# Second-order perturbation theory made rigorous with dressed annihilators: one C–N σ bond of the molecule CN=C(C)C=N

The molecule C₄H₈N₂ (SMILES CN=C(C)C=N, with its heavy atoms numbered from the left). Bond lengths in Å: C5–N6 1.26. We keep 2 electrons in 4 localized RHF/6-31G orbitals, and freeze the other 44. Filled in the mean field: 1 = σ(C5–N6). Empty: 2 = σ*(C5–N6), 3 = outer σ(C5–N6), 4 = outer σ′(C5–N6). Outer orbitals lie beyond the valence shells.

H = Σ h_pq E_pq + ½ Σ (pq|rs) (E_pq E_rs − δ_qr E_ps), where E_pq = a†_p↑ a_q↑ + a†_p↓ a_q↓. It is defined by these rounded integrals, in units of 10 millihartree, with h_pq = h_qp and (pq|rs) = (qp|rs) = (rs|pq). Any others are zero.
h11 = −189, h22 = −41, h33 = 6, h44 = 29, h12 = 5, h13 = 14, h14 = 2, h23 = 2, h24 = −10, h34 = −22
(11|11) = 83, (11|22) = 73, (11|33) = 50, (11|44) = 37, (22|22) = 71, (22|33) = 47, (22|44) = 37, (33|33) = 41, (33|44) = 31, (44|44) = 30
(12|12) = 16, (13|13) = 6, (14|14) = 2, (23|23) = 4, (24|24) = 5, (34|34) = 4
(11|12) = −5, (11|13) = −14, (11|14) = −2, (11|23) = 4, (11|24) = −14, (11|34) = 1, (22|12) = −3, (22|13) = −13, (22|14) = −2, (22|23) = 3, (22|24) = −13, (22|34) = 1, (33|12) = −4, (33|13) = −4, (33|14) = −1, (33|23) = 2, (33|24) = −6, (33|34) = −1, (44|12) = 1, (44|13) = −3, (44|24) = −3, (44|34) = 1
(12|13) = 2, (12|14) = −5, (12|23) = −7, (12|24) = 1, (12|34) = 5, (13|23) = −1, (13|24) = 5, (14|23) = 3, (14|24) = 1, (14|34) = −1, (23|24) = −1, (23|34) = −1

Proved bounds are rounded outwards, and the gaps between them come from the printed numbers. Means, estimates and other approximate numbers below are rounded one at a time, so a list of them can miss its exact total in the last digit, and one that shows as zero may just be small.

The aim is to bound the lowest energy E of 2 electrons from below. The plan, which follows Hastings, is to square operators that annihilate the ground state to first order in the repulsion. Write E12 for E_pq with p = 1 and q = 2, n1 = E11, T12 = E12 + E21, a1 = a_1↑ and |A|² = A†A.

## Normal order about the mean field

The mean-field determinant Φ = |2000⟩ has the energy −295, which is worked out below. Let i and j run over its filled orbitals and a and b over its empty ones, and count holes and excited electrons by x1 = 2 − n1, x2 = n2, x3 = n3 and x4 = n4. Then
H = −295 + F + V + V† + W,
where V = ½ Σ (ia|jb) E_ai E_bj excites two electrons:
V = 8 E21² + 2 E21E31 − 5 E21E41 + 3 E31² + E41²
W is the rest of the repulsion, written with operators X_pq (p ≤ q) that give zero on Φ: the de-excitations E_ia, the T_ij and T_ab, and δn_p, which is n_p less its value in Φ. It is Σ (pq|rs) X_pq† X_rs, with a factor ½ on each term in which neither X is a de-excitation. That leaves a one-electron operator F. It is the Fock operator, measured from Φ,
106 x1 + 89 x2 + 100 x3 + 101 x4 + 8 T23 − 33 T24 − 20 T34
less the self-repulsion that W gives to a single hole or excited electron, which is ½ Σ_k (ik|kj) or ½ Σ_c (ac|cb), summed over the orbitals on its own side:
F = 64.5 x1 + 49 x2 + 75.5 x3 + 81.5 x4 + 5.5 T23 − 24.5 T24 − 19.5 T34

## A trial state

H is small enough to diagonalize numerically, so we use the ground state and its energy to choose a short trial state, allowing up to seven configurations and 26 determinants in all. For an upper bound, mix these configurations, where |0↑0↓⟩ means a†_2↑ a†_4↓ acting on the vacuum, and so on:
φ1 = |2000⟩
φ2 = |0200⟩
φ3 = |0020⟩
φ4 = |0↑0↓⟩ − |0↓0↑⟩
The determinant |2000⟩ has the energy −2·189 + 83 = −295. By the Slater–Condon rules, the lower triangle of ⟨φi|H + 295|φj⟩ is
φ1: 0
φ2: 16, 284
φ3: 6, 4, 348
φ4: −10, −46, −2, 650
Take ψ = 100 φ1 − 5 φ2 − 2 φ3 + φ4. Then ⟨ψ|H + 295|ψ⟩ = −10710 and ⟨ψ|ψ⟩ = 10031, so E ≤ −295 − 10710/10031 ≤ −296.06.

For comparison, second-order perturbation theory lowers the energy by Σ (ia|jb)(2 (ia|jb) − (ib|ja))/(ε_a + ε_b − ε_i − ε_j). With the diagonal of the Fock matrix as ε, and one term for each set of orbitals, that is 256/390 + 8/401 + 50/402 + 36/412 + 4/414 ≈ 0.90. It is an estimate, and not a bound in either direction.

## Dropping the rest of the repulsion

W gives zero on Φ, so dropping it costs nothing at first order. But it has to be nonnegative, and the factor ½, or the rounding of the integrals, can spoil that. Here |E13|² has the coefficient 6, T24² has 2.5 and each of their cross terms 5, whose square is more than the product. Add a little of some |X|², and pay for that out of F, using |E_ia|² ≤ x_i + x_a, δn_p² ≤ 2 x_p, and T_pq² ≤ 2 x_p + 2 x_q for two filled or two empty orbitals. Where W has some to spare, it can give to F instead, because an integer q has q² ≥ ±q. We tune these amounts numerically for the best bound, together with the weights of the squares in the next section.

Since the δn add up to zero, δn4 can be eliminated, and an exact Cholesky factorization of the coefficients then shows that
W + 1.9 δn3² + 0.1 δn4² + 5.7|E13|² + 2.6|E14|² + 2.6 T23² + 0.4 T24² + 3.8 T34² − 2.1 δn1² − 0.6 δn2² ≥ 0.
The terms after W are at most 6.2 x1 + 5.4 x2 + 22.3 x3 + 11.2 x4, which comes out of F.

## Dressing the annihilators

To first order the ground state is (1 − ½ Σ t_iajb E_ai E_bj) Φ, for some amplitudes t. To that order it is annihilated by a_a + θ_a and by a_i† + θ_i, where
θ_a = Σ t_iajb a_i E_bj (summed over i, j, b) and θ_i = −Σ t_iajb a_a† E_bj (summed over a, j, b).
Square each of these with a weight w_p, and add its partner w_p |θ_p†|², and the same for spin down. The squares contain w_p x_p, which comes out of F. Their cross terms add up to exactly V + V† if
t_iajb = (ia|jb)/(w_i + w_a + w_j + w_b).
What remains is the anticommutator w_p (θ†θ + θθ†), in which the partner has cancelled the terms with six fermion operators. To bound it, expand θ = Σ c_m m, where each m is a different product of three operators that create holes or excited electrons. Each m†m + mm† is at most 1. If m and m′ have no factor in common, m† anticommutes with m′. If they share one or two factors, their cross terms are at most ½ |c c′| or |c c′| times the number of holes and excited electrons in the spin orbitals that they don't share.

The constants add up to the second-order formula with w_a in place of ε_a and −w_i in place of ε_i, so the weights should be as large as F allows. Its coefficients of x, after paying for W, are (58.3, 43.6, 53.2, 70.3). There are as many holes as excited electrons, so a chemical potential can move any amount from one side to the other. Only the sums w_i + w_a matter, and the tightest limit is about w1 + w2 ≤ 101.9. It can be worth exceeding a limit, but then the leftover one-electron operator goes negative, and that is paid for below. To avoid that, some must also be kept back for the cross terms, and a term b T_pq between two filled or two empty orbitals needs the amounts kept back from them to have a product of about b² or more. We alternate between tuning and adjusting what is kept back for the cross terms, and stop after three adjustments. Tuning the weights numerically, together with the changes to W, gives
w1 = 28, w2 = 63, w3 = 73, w4 = 28
The second-order formula then gives 256/182 + 8/192 + 50/147 + 36/202 + 4/112 ≈ 2.00.
With Σ for the sum over the two spins, and rounding up,
θ1 = −(16/182) a2†E21 − (2/192) a2†E31 + (5/147) a2†E41 − (2/192) a3†E21 − (6/202) a3†E31 + (5/147) a4†E21 − (2/112) a4†E41
28 Σ (θ1†θ1 + θ1θ1†) ≤ 0.65 + 0.48 x2 + 0.26 x3 + 0.37 x4
θ2 = (16/182) a1E21 + (2/192) a1E31 − (5/147) a1E41
63 Σ (θ2†θ2 + θ2θ2†) ≤ 1.14 + 0.25 x2 + 0.09 x3 + 0.22 x4
θ3 = (2/192) a1E21 + (6/202) a1E31
73 Σ (θ3†θ3 + θ3θ3†) ≤ 0.15 + 0.03 x2 + 0.03 x3
θ4 = −(5/147) a1E21 + (2/112) a1E41
28 Σ (θ4†θ4 + θ4θ4†) ≤ 0.09 + 0.02 x2 + 0.02 x4

Subtracting all this leaves the one-electron operator
30.3 x1 − 20.18 x2 − 20.18 x3 + 41.69 x4 + 5.5 T23 − 24.5 T24 − 19.5 T34
It is zero in Φ. Filling the lowest eigenvectors of its matrix, with their eigenvalues bounded in exact arithmetic, shows that it is never below 0. Hence
E ≥ −295 − 0.65 − 1.14 − 0.15 − 0.09 = −297.03

The lower bound is at most 0.97 below the upper bound. Evaluating each nonnegative part in ψ shows where that slack lies.

| part | slack |
| --- | --- |
| the squares of the dressed operators | 0.53 |
| their partners | 0.01 |
| the bounds on the anticommutators | 0.03 |
| the dropped W, and the bounds on the terms added to it | 0.27 |
| the leftover one-electron operator | 0.12 |
| rounding of the total and of the rows above | 0.01 |

We also tried keeping part of |E12|² back from W and dressing it too, but tuning showed that little or nothing is worth keeping, so we stay with the simpler proof. For such a try we roughly estimate each de-excitation's gain, and take up to four, in the order of their orbitals, from those whose estimates are over 8% of the largest.

## Result

So −297.03 ≤ E ≤ −296.06 is proved for this Hamiltonian. The window is 0.97 wide (about 9.7 millihartree), against the 1.06 by which the upper bound lies below the mean-field determinant. Diagonalizing in floating point gives E ≈ −296.10, which isn't part of the proof.

# The same method for 4 electrons in 4 orbitals of [CH₂=N···H···SH]⁻ with H1 1.25 Å from N and 1.56 Å from S

The reacting complex [CH₂=N···H···SH]⁻, with H1 1.25 Å from N and 1.56 Å from S, in a straight line. We keep 4 electrons in 4 localized RHF/6-31G* orbitals, and freeze the other 30. Filled in the mean field: 1 = σ(H1–N), 2 = π(N–C). Empty: 3 = π*(N–C), 4 = σ*(N–H1–S).

H = Σ h_pq E_pq + ½ Σ (pq|rs) (E_pq E_rs − δ_qr E_ps), where E_pq = a†_p↑ a_q↑ + a†_p↓ a_q↓. It is defined by these rounded integrals, in units of 5 millihartree, with h_pq = h_qp and (pq|rs) = (qp|rs) = (rs|pq). Any others are zero.
h11 = −393, h22 = −312, h33 = −260, h44 = −171, h14 = −48, h23 = −53
(11|11) = 141, (11|22) = 86, (11|33) = 94, (11|44) = 114, (22|22) = 98, (22|33) = 101, (22|44) = 67, (33|33) = 110, (33|44) = 72, (44|44) = 122
(12|12) = 4, (13|13) = 6, (14|14) = 27, (23|23) = 30, (24|24) = 1, (34|34) = 2
(11|14) = 16, (11|23) = 27, (22|14) = 17, (22|23) = 4, (33|14) = 21, (33|23) = 8, (44|14) = −8, (44|23) = 19
(12|13) = 5, (12|24) = 2, (12|34) = 3, (13|24) = 2, (13|34) = 3, (14|23) = 10, (24|34) = 2

The aim is to bound the lowest energy E of 4 electrons from below.

## Normal order about the mean field

The mean-field determinant Φ = |2200⟩ has the energy −835, which is worked out below. Let i and j run over its filled orbitals and a and b over its empty ones, and count holes and excited electrons by x1 = 2 − n1, x2 = 2 − n2, x3 = n3 and x4 = n4. Then
H = −835 + F + V + V† + W,
where V = ½ Σ (ia|jb) E_ai E_bj excites two electrons:
V = 3 E31² + 2 E31E42 + 13.5 E41² + 10 E41E32 + 15 E32² + 0.5 E42²
W is the rest of the repulsion, written with operators X_pq (p ≤ q) that give zero on Φ: the de-excitations E_ia, the T_ij and T_ab, and δn_p, which is n_p less its value in Φ. That leaves a one-electron operator F. It is the Fock operator, measured from Φ,
84 x1 + 46 x2 + 94 x3 + 163 x4
less the self-repulsion that W gives to a single hole or excited electron, which is ½ Σ_k (ik|kj) or ½ Σ_c (ac|cb), summed over the orbitals on its own side:
F = 11.5 x1 − 5 x2 + 38 x3 + 101 x4

## A trial state

H is small enough to diagonalize numerically, so we use the ground state and its energy to choose a short trial state, allowing up to seven configurations and 26 determinants in all. For an upper bound, mix these configurations, where |↑20↓⟩ means a†_1↑ a†_2↑ a†_2↓ a†_4↓ acting on the vacuum, and so on:
φ1 = |2200⟩
φ2 = |2020⟩
φ3 = |0202⟩
φ4 = |↑↑↓↓⟩ − 2|↑↓↑↓⟩ + |↑↓↓↑⟩ + |↓↑↑↓⟩ − 2|↓↑↓↑⟩ + |↓↓↑↑⟩
φ5 = |0022⟩
φ6 = |0220⟩
φ7 = |↑20↓⟩ − |↓20↑⟩
The determinant |2200⟩ has the energy −2·393 − 2·312 + 141 + 98 + 4·86 − 2·4 = −835. By the Slater–Condon rules, the lower triangle of ⟨φi|H + 835|φj⟩ is
φ1: 0
φ2: 30, 144
φ3: 27, 0, 355
φ4: 60, 42, 42, 3090
φ5: 0, 27, 30, 60, 489
φ6: 6, 4, 2, −18, 1, 243
φ7: 0, 0, −48, −48, 0, 6, 374
Take ψ = 200 φ1 − 39 φ2 − 15 φ3 − 3 φ4 + 3 φ5 − 4 φ6 − 2 φ7. Then ⟨ψ|H + 835|ψ⟩ = −373924 and ⟨ψ|ψ⟩ = 41887, so E ≤ −835 − 373924/41887 ≤ −843.92.

For comparison, second-order perturbation theory lowers the energy by Σ (ia|jb)(2 (ia|jb) − (ib|ja))/(ε_a + ε_b − ε_i − ε_j). With the diagonal of the Fock matrix as ε, and one term for each set of orbitals, that is 36/356 + 336/387 + 729/494 + 900/280 + 1/418 ≈ 5.66.

## Dropping the rest of the repulsion

W gives zero on Φ, so dropping it costs nothing at first order. But it has to be nonnegative, and the factor ½, or the rounding of the integrals, can spoil that. Here T12² has the coefficient 2, |E13|² has 6 and each of their cross terms 5, whose square is more than the product. Add a little of some |X|², and pay for that out of F, using |E_ia|² ≤ x_i + x_a, δn_p² ≤ 2 x_p, and T_pq² ≤ 2 x_p + 2 x_q for two filled or two empty orbitals. Where W has some to spare, it can give to F instead, because an integer q has q² ≥ ±q.

Since the δn add up to zero, δn4 can be eliminated, and an exact Cholesky factorization of the coefficients then shows that
W + 5.4 δn4² + 1.5 T12² + 3.3|E13|² + 4.8|E14|² + 2.7|E24|² + 1.1 T34² − 1.6 δn2² − 3.7(δn1 + δn4)² − 3.7(δn2 + δn3)² ≥ 0.
Use (δn1 + δn4)² ≥ x1 − x4 and (δn2 + δn3)² ≥ −x2 + x3. The terms after W are at most 7.4 x1 + 7.8 x2 + 1.8 x3 + 24.2 x4, which comes out of F.

## Dressing the annihilators

The constants add up to the second-order formula with w_a in place of ε_a and −w_i in place of ε_i, so the weights should be as large as F allows. Its coefficients of x, after paying for W, are (4.1, −12.8, 36.2, 76.8). Only the sums w_i + w_a matter, and the tightest limit is about w2 + w3 ≤ 23.4. It can be worth exceeding a limit, but then the leftover one-electron operator goes negative, and that is paid for below. Tuning the weights numerically, together with the changes to W, gives
w1 = 25, w2 = 7.6, w3 = 7.6, w4 = 46
The second-order formula then gives 36/65.2 + 336/86.2 + 729/142 + 900/30.4 + 1/107.2 ≈ 39.20.
That is about 4.4 times what the trial state gains, and the largest amplitude is about 0.99. These weights are too small for this construction to do well alone.

## Dressing the de-excitations too

The squares would vanish on the ground state, to first order, if their amplitudes were right. But moving the pair from 2 to 3 has t ≈ 0.99, against 0.20 in ψ, because its denominator is too small. The dropped W contains (ia|ia) |E_ia|², which repels the state in which both electrons have moved from i to a. So keep a part k |E_ia|² back from W, and dress it as well. Between the occupations (2, 0) and (0, 2) of i and a, |E_ia|² + t (E_ai² + E_ia²) + 2t² is at least the square 2 (t, 1)ᵀ(t, 1), and elsewhere it is nonnegative. That adds 2k to the denominator D = 2 w_i + 2 w_a of this one amplitude. If all of K = (ia|ia) could be kept, the gain would be K²/D − K²/(D + 2K).

| i → a | K | D | estimated gain |
| --- | --- | --- | --- |
| 1 → 3 | 6 | 65.2 | 0.09 |
| 1 → 4 | 27 | 142 | 1.41 |
| 2 → 3 | 30 | 30.4 | 19.65 |
| 2 → 4 | 1 | 107.2 | 0.00 |

But the more is kept, the more it costs to keep the rest of W nonnegative. In this step we consider only the de-excitations whose estimated gains are over 8% of the largest, and at most the first four of those. Try it for 2 → 3. Tuning everything again gives k = 9.6 for 2 → 3.

Since the δn add up to zero, δn4 can be eliminated, and an exact Cholesky factorization of the coefficients then shows that
W − 9.6|E23|² + 2.1 δn4² + 1.5 T12² + 3.2|E13|² + 8.8|E14|² + 2.7|E24|² + 1.1 T34² − 1.5 δn3² ≥ 0.
Apart from those kept back, the terms after W are at most 15 x1 + 5.7 x2 + 3.9 x3 + 17.9 x4, which comes out of F.

The weights from the same tuning are
w1 = 14, w2 = 7, w3 = 7, w4 = 56
for which the second-order formula gives 36/42 + 336/84 + 729/140 + 900/47.2 + 1/126 ≈ 29.14.
With Σ for the sum over the two spins, and rounding up,
θ1 = −(6/42) a3†E31 − (2/84) a3†E42 − (27/140) a4†E41 − (10/84) a4†E32
14 Σ (θ1†θ1 + θ1θ1†) ≤ 2.28 + 0.56 x1 + 0.75 x2 + 1.15 x3 + 1.02 x4
θ2 = −(10/84) a3†E41 − (30/47.2) a3†E32 − (2/84) a4†E31 − (1/126) a4†E42
7 Σ (θ2†θ2 + θ2θ2†) ≤ 5.99 + 0.64 x1 + 0.54 x2 + 0.61 x3 + 0.68 x4
θ3 = (6/42) a1E31 + (2/84) a1E42 + (10/84) a2E41 + (30/47.2) a2E32
7 Σ (θ3†θ3 + θ3θ3†) ≤ 6.28 + 1.39 x1 + 1.33 x2 + 0.65 x3 + 0.75 x4
θ4 = (27/140) a1E41 + (10/84) a1E32 + (2/84) a2E31 + (1/126) a2E42
56 Σ (θ4†θ4 + θ4θ4†) ≤ 6.84 + 1.72 x1 + 2.22 x2 + 2.11 x3 + 1.34 x4
9.6 (|E23|² + (30/47.2)(E32² + E23²)) ≥ −7.76

Subtracting all this leaves the one-electron operator
−21.81 x1 − 22.54 x2 + 22.58 x3 + 23.31 x4
It is zero in Φ. Filling the lowest eigenvectors of its matrix, with their eigenvalues bounded in exact arithmetic, shows that it is never below 0. Hence
E ≥ −835 − 2.28 − 5.99 − 6.28 − 6.84 − 7.76 = −864.15

The lower bound is at most 20.23 below the upper bound.

| part | slack |
| --- | --- |
| the squares of the dressed operators | 10.14 |
| their partners | 0.52 |
| the bounds on the anticommutators | 0.95 |
| the dressed E23 | 3.93 |
| the dropped W, and the bounds on the terms added to it | 4.66 |
| the leftover one-electron operator | 0.02 |
| rounding of the total and of the rows above | 0.01 |

## Result

So −864.15 ≤ E ≤ −843.92 is proved for this Hamiltonian. The window is 20.23 wide (about 101 millihartree), against the 8.92 by which the upper bound lies below the mean-field determinant. Diagonalizing in floating point gives E ≈ −843.99, which isn't part of the proof.

# The same method for one C=C bond and one lone pair of the molecule C=C=[Si](C)OCl with its H7–C1–C2–Si dihedral at 80°

The molecule C₃H₅ClOSi (SMILES C=C=[Si](C)OCl, with its heavy atoms numbered from the left), turned about its C1–C2 bond so that the dihedral H7–C1–C2–Si is 80° (from 2°). Bond lengths in Å: C1–C2 1.30. We keep 6 electrons in 5 localized RHF/6-31G* orbitals, and freeze the other 56. Filled in the mean field: 1 = σ(C1–C2), 2 = p(O), 3 = π(C1–C2). Empty: 4 = π*(C1–C2), 5 = σ*(C1–C2).

H = Σ h_pq E_pq + ½ Σ (pq|rs) (E_pq E_rs − δ_qr E_ps), where E_pq = a†_p↑ a_q↑ + a†_p↓ a_q↓. It is defined by these rounded integrals, in millihartree, with h_pq = h_qp and (pq|rs) = (qp|rs) = (rs|pq). Any others are zero.
h11 = −2976, h22 = −1956, h33 = −2133, h44 = −1870, h55 = −1573, h12 = 4, h13 = −31, h14 = 27, h15 = 49, h23 = 4, h24 = −2, h25 = 4, h34 = 54, h35 = −13, h45 = 8
(11|11) = 772, (11|22) = 162, (11|33) = 515, (11|44) = 525, (11|55) = 695, (22|22) = 730, (22|33) = 167, (22|44) = 159, (22|55) = 162, (33|33) = 447, (33|44) = 464, (33|55) = 499, (44|44) = 511, (44|55) = 535, (55|55) = 683
(13|13) = 68, (14|14) = 27, (15|15) = 140, (23|23) = 1, (34|34) = 135, (35|35) = 28, (45|45) = 44
(11|12) = −2, (11|13) = 8, (11|14) = −12, (11|15) = −8, (11|23) = 6, (11|24) = 3, (11|25) = −2, (11|34) = −3, (11|35) = 9, (11|45) = −4, (22|12) = 1, (22|13) = 11, (22|14) = −2, (22|15) = −12, (22|23) = −1, (22|24) = −9, (22|25) = 1, (22|34) = −19, (22|35) = −2, (22|45) = 8, (33|12) = −1, (33|13) = 1, (33|14) = 2, (33|15) = −10, (33|23) = 3, (33|24) = 3, (33|25) = −1, (33|34) = −12, (33|35) = 7, (33|45) = −2, (44|12) = −1, (44|13) = −3, (44|15) = 4, (44|23) = 4, (44|24) = 4, (44|25) = −1, (44|34) = 5, (44|35) = 5, (44|45) = −6, (55|12) = −1, (55|13) = 6, (55|14) = −10, (55|15) = −4, (55|23) = 5, (55|24) = 4, (55|25) = −2, (55|35) = 5, (55|45) = −3
(12|13) = 2, (12|15) = −1, (12|34) = −1, (12|45) = 1, (13|14) = −2, (13|15) = 8, (13|24) = −1, (13|34) = 14, (13|35) = −2, (13|45) = 48, (14|15) = −3, (14|25) = 1, (14|34) = −6, (14|35) = 26, (14|45) = 1, (15|23) = 1, (15|24) = 2, (15|25) = −1, (15|34) = 102, (15|35) = 3, (15|45) = −8, (23|34) = 2, (24|34) = 2, (24|45) = −1, (25|34) = −1, (25|35) = 1, (34|35) = 2, (34|45) = −5, (35|45) = −1

The aim is to bound the lowest energy E of 6 electrons from below.

## Normal order about the mean field

The mean-field determinant Φ = |22200⟩ has the energy −8943, which is worked out below. Let i and j run over its filled orbitals and a and b over its empty ones, and count holes and excited electrons by x1 = 2 − n1, x2 = 2 − n2, x3 = 2 − n3, x4 = n4 and x5 = n5. Then
H = −8943 + F + V + V† + W,
where V = ½ Σ (ia|jb) E_ai E_bj excites two electrons:
V = 13.5 E41² − 3 E41E51 + E41E52 − 6 E41E43 + 26 E41E53 + 70 E51² + 2 E51E42 − E51E52 + 102 E51E43 + 3 E51E53 + 2 E42E43 − E52E43 + E52E53 + 67.5 E43² + 2 E43E53 + 14 E53²
W is the rest of the repulsion, written with operators X_pq (p ≤ q) that give zero on Φ: the de-excitations E_ia, the T_ij and T_ab, and δn_p, which is n_p less its value in Φ. That leaves a one-electron operator F. It is the Fock operator, measured from Φ,
918 x1 + 569 x2 + 391 x3 + 264 x4 + 971 x5 + T12 + T14 − T15 + 16 T23 − T24 + 13 T45
less the self-repulsion that W gives to a single hole or excited electron, which is ½ Σ_k (ik|kj) or ½ Σ_c (ac|cb), summed over the orbitals on its own side:
F = 498 x1 + 203.5 x2 + 133 x3 − 13.5 x4 + 607.5 x5 + 0.5 T12 + 4.5 T13 + T14 − T15 + 18 T23 − T24 + 17.5 T45

## A trial state

H is small enough to diagonalize numerically, so we use the ground state and its energy to choose a short trial state, allowing up to seven configurations and 26 determinants in all. For an upper bound, mix these configurations, where |↑2↓↑↓⟩ means a†_1↑ a†_2↑ a†_2↓ a†_3↓ a†_4↑ a†_5↓ acting on the vacuum, and so on:
φ1 = |22200⟩
φ2 = |22020⟩
φ3 = |↑2↑↓↓⟩ − 2|↑2↓↑↓⟩ + |↑2↓↓↑⟩ + |↓2↑↑↓⟩ − 2|↓2↑↓↑⟩ + |↓2↓↑↑⟩
φ4 = |02202⟩
φ5 = |02022⟩
φ6 = |22002⟩
φ7 = |02220⟩
The determinant |22200⟩ has the energy −2·2976 − 2·1956 − 2·2133 + 772 + 730 + 447 + 4·162 + 4·515 + 4·167 − 2·68 − 2·1 = −8943. By the Slater–Condon rules, the lower triangle of ⟨φi|H + 8943|φj⟩ is
φ1: 0
φ2: 135, 682
φ3: 612, 324, 22554
φ4: 140, 0, 324, 2733
φ5: 0, 140, 612, 135, 3405
φ6: 28, 44, −288, 68, 27, 1914
φ7: 27, 68, −288, 44, 28, 0, 1601
Take ψ = 200 φ1 − 35 φ2 − 5 φ3 − 10 φ4 + 3 φ5 − 2 φ6 − 2 φ7. Then ⟨ψ|H + 8943|ψ⟩ = −1902775 and ⟨ψ|ψ⟩ = 41642, so E ≤ −8943 − 1902775/41642 ≤ −8988.6.

For comparison, second-order perturbation theory lowers the energy by Σ (ia|jb)(2 (ia|jb) − (ib|ja))/(ε_a + ε_b − ε_i − ε_j). With the diagonal of the Fock matrix as ε, and one term for each set of orbitals, that is 729/2364 + 18/3071 + 12/2722 + 72/1837 + 33712/2544 + 19600/3778 + 2/3429 + 18/3251 + 8/1488 + 4/2195 + 2/2902 + 18225/1310 + 8/2017 + 784/2724 ≈ 33.0.

## Dropping the rest of the repulsion

W gives zero on Φ, so dropping it costs nothing at first order. But it has to be nonnegative, and the factor ½, or the rounding of the integrals, can spoil that. Here δn2² has the coefficient 365, |E24|² has 0 and each of their cross terms −9, whose square is more than the product. Add a little of some |X|², and pay for that out of F, using |E_ia|² ≤ x_i + x_a, δn_p² ≤ 2 x_p, and T_pq² ≤ 2 x_p + 2 x_q for two filled or two empty orbitals. Where W has some to spare, it can give to F instead, because an integer q has q² ≥ ±q.

Since the δn add up to zero, δn5 can be eliminated, and an exact Cholesky factorization of the coefficients then shows that
W + 10 δn1² + 18 δn5² + 2 T12² + |E14|² + |E24|² + 3|E25|² − 96 δn2² − 8 δn4² ≥ 0.
The terms after W are at most 25 x1 − 88 x2 − 6 x4 + 39 x5, which comes out of F.

## Dressing the annihilators

The constants add up to the second-order formula with w_a in place of ε_a and −w_i in place of ε_i, so the weights should be as large as F allows. Its coefficients of x, after paying for W, are (473, 291.5, 133, −7.5, 568.5). Only the sums w_i + w_a matter, and the tightest limit is about w3 + w4 ≤ 125.5. It can be worth exceeding a limit, but then the leftover one-electron operator goes negative, and that is paid for below. Tuning the weights numerically, together with the changes to W, gives
w1 = 392, w2 = 1, w3 = 69, w4 = 1, w5 = 479
The second-order formula then gives 729/786 + 18/1264 + 12/873 + 72/463 + 33712/941 + 19600/1742 + 2/1351 + 18/1419 + 8/72 + 4/550 + 2/1028 + 18225/140 + 8/618 + 784/1096 ≈ 179.2.
With Σ for the sum over the two spins, and rounding up,
θ1 = −(27/786) a4†E41 + (3/1264) a4†E51 − (1/873) a4†E52 + (6/463) a4†E43 − (26/941) a4†E53 + (3/1264) a5†E41 − (140/1742) a5†E51 − (2/873) a5†E42 + (1/1351) a5†E52 − (102/941) a5†E43 − (3/1419) a5†E53
392 Σ (θ1†θ1 + θ1θ1†) ≤ 21.1 + 5.5 x1 + 0.5 x2 + 10.4 x3 + 12.2 x4 + 9.6 x5
θ2 = −(2/873) a4†E51 − (2/72) a4†E43 − (1/873) a5†E41 + (1/1351) a5†E51 + (1/550) a5†E43 − (1/1028) a5†E53
1 Σ (θ2†θ2 + θ2θ2†) ≤ 0.1 + 0.1 x1 + 0.1 x3 + 0.1 x4 + 0.1 x5
θ3 = (6/463) a4†E41 − (102/941) a4†E51 − (2/72) a4†E42 + (1/550) a4†E52 − (135/140) a4†E43 − (2/618) a4†E53 − (26/941) a5†E41 − (3/1419) a5†E51 − (1/1028) a5†E52 − (2/618) a5†E43 − (28/1096) a5†E53
69 Σ (θ3†θ3 + θ3θ3†) ≤ 131.2 + 9.5 x1 + 2.3 x2 + 10.4 x3 + 10.5 x4 + 11 x5
θ4 = (27/786) a1E41 − (3/1264) a1E51 + (1/873) a1E52 − (6/463) a1E43 + (26/941) a1E53 + (2/873) a2E51 + (2/72) a2E43 − (6/463) a3E41 + (102/941) a3E51 + (2/72) a3E42 − (1/550) a3E52 + (135/140) a3E43 + (2/618) a3E53
1 Σ (θ4†θ4 + θ4θ4†) ≤ 2 + 0.2 x1 + 0.1 x2 + 0.3 x3 + 0.2 x4 + 0.2 x5
θ5 = −(3/1264) a1E41 + (140/1742) a1E51 + (2/873) a1E42 − (1/1351) a1E52 + (102/941) a1E43 + (3/1419) a1E53 + (1/873) a2E41 − (1/1351) a2E51 − (1/550) a2E43 + (1/1028) a2E53 + (26/941) a3E41 + (3/1419) a3E51 + (1/1028) a3E52 + (2/618) a3E43 + (28/1096) a3E53
479 Σ (θ5†θ5 + θ5θ5†) ≤ 25.1 + 10.4 x1 + 0.9 x2 + 13.4 x3 + 11.8 x4 + 6.1 x5

Subtracting all this leaves the one-electron operator
55.3 x1 + 286.7 x2 + 29.4 x3 − 43.3 x4 + 62.5 x5 + 0.5 T12 + 4.5 T13 + T14 − T15 + 18 T23 − T24 + 17.5 T45
It is zero in Φ. Filling the lowest eigenvectors of its matrix, with their eigenvalues bounded in exact arithmetic, shows that it is never below −37.5. Hence
E ≥ −8943 − 21.1 − 0.1 − 131.2 − 2 − 25.1 − 37.5 = −9160

The lower bound is at most 171.4 below the upper bound.

| part | slack |
| --- | --- |
| the squares of the dressed operators | 98.5 |
| their partners | 4.5 |
| the bounds on the anticommutators | 6.8 |
| the dropped W, and the bounds on the terms added to it | 23.4 |
| the leftover one-electron operator | 38.1 |
| rounding of the total and of the rows above | 0.1 |

## Dressing the de-excitations too

The squares would vanish on the ground state, to first order, if their amplitudes were right. But moving the pair from 3 to 4 has t ≈ 0.96, against 0.18 in ψ, because its denominator is too small. So keep a part k |E_ia|² back from W, and dress it as well.

| i → a | K | D | estimated gain |
| --- | --- | --- | --- |
| 1 → 4 | 27 | 786 | 0.1 |
| 1 → 5 | 140 | 1742 | 1.6 |
| 3 → 4 | 135 | 140 | 85.7 |
| 3 → 5 | 28 | 1096 | 0.0 |

Try it for 3 → 4. Tuning everything again gives k = 38 for 3 → 4.

Since the δn add up to zero, δn5 can be eliminated, and an exact Cholesky factorization of the coefficients then shows that
W − 38|E34|² + 5 T12² + T23² + 2|E24|² + 5|E25|² + 2|E35|² − 2 δn1² − 69 δn2² − δn3² ≥ 0.
Apart from those kept back, the terms after W are at most 8 x1 − 50 x2 + 3 x3 + 2 x4 + 7 x5, which comes out of F.

The weights from the same tuning are
w1 = 393, w2 = 1, w3 = 49, w4 = 1, w5 = 537
for which the second-order formula gives 729/788 + 18/1324 + 12/932 + 72/444 + 33712/980 + 19600/1860 + 2/1468 + 18/1516 + 8/52 + 4/588 + 2/1124 + 18225/176 + 8/636 + 784/1172 ≈ 150.5.
With the new denominators in the θ,
393 Σ (θ1†θ1 + θ1θ1†) ≤ 19.4 + 5.1 x1 + 0.4 x2 + 9.7 x3 + 11.4 x4 + 8.9 x5
1 Σ (θ2†θ2 + θ2θ2†) ≤ 0.1 + 0.1 x1 + 0.1 x3 + 0.1 x4 + 0.1 x5
49 Σ (θ3†θ3 + θ3θ3†) ≤ 59.7 + 5.4 x1 + 1.8 x2 + 6.1 x3 + 5.9 x4 + 6.2 x5
1 Σ (θ4†θ4 + θ4θ4†) ≤ 1.3 + 0.2 x1 + 0.1 x2 + 0.3 x3 + 0.1 x4 + 0.2 x5
537 Σ (θ5†θ5 + θ5θ5†) ≤ 25.6 + 10.5 x1 + 0.9 x2 + 13.7 x3 + 12 x4 + 6.2 x5
38 (|E34|² + (135/176)(E43² + E34²)) ≥ −44.8

Subtracting all this leaves the one-electron operator
75.7 x1 + 249.3 x2 + 51.1 x3 − 46 x4 + 41.9 x5 + 0.5 T12 + 4.5 T13 + T14 − T15 + 18 T23 − T24 + 17.5 T45
It is zero in Φ. Filling the lowest eigenvectors of its matrix, with their eigenvalues bounded in exact arithmetic, shows that it is never below −1.4. Hence
E ≥ −8943 − 19.4 − 0.1 − 59.7 − 1.3 − 25.6 − 44.8 − 1.4 = −9095.3

The lower bound is at most 106.7 below the upper bound.

| part | slack |
| --- | --- |
| the squares of the dressed operators | 46.7 |
| their partners | 2.2 |
| the bounds on the anticommutators | 5.8 |
| the dressed E34 | 27.8 |
| the dropped W, and the bounds on the terms added to it | 20.9 |
| the leftover one-electron operator | 3.2 |
| rounding of the total and of the rows above | 0.1 |

## Result

So −9095.3 ≤ E ≤ −8988.6 is proved for this Hamiltonian. The window is 106.7 millihartree wide, against the 45.6 by which the upper bound lies below the mean-field determinant. Diagonalizing in floating point gives E ≈ −8989.1, which isn't part of the proof.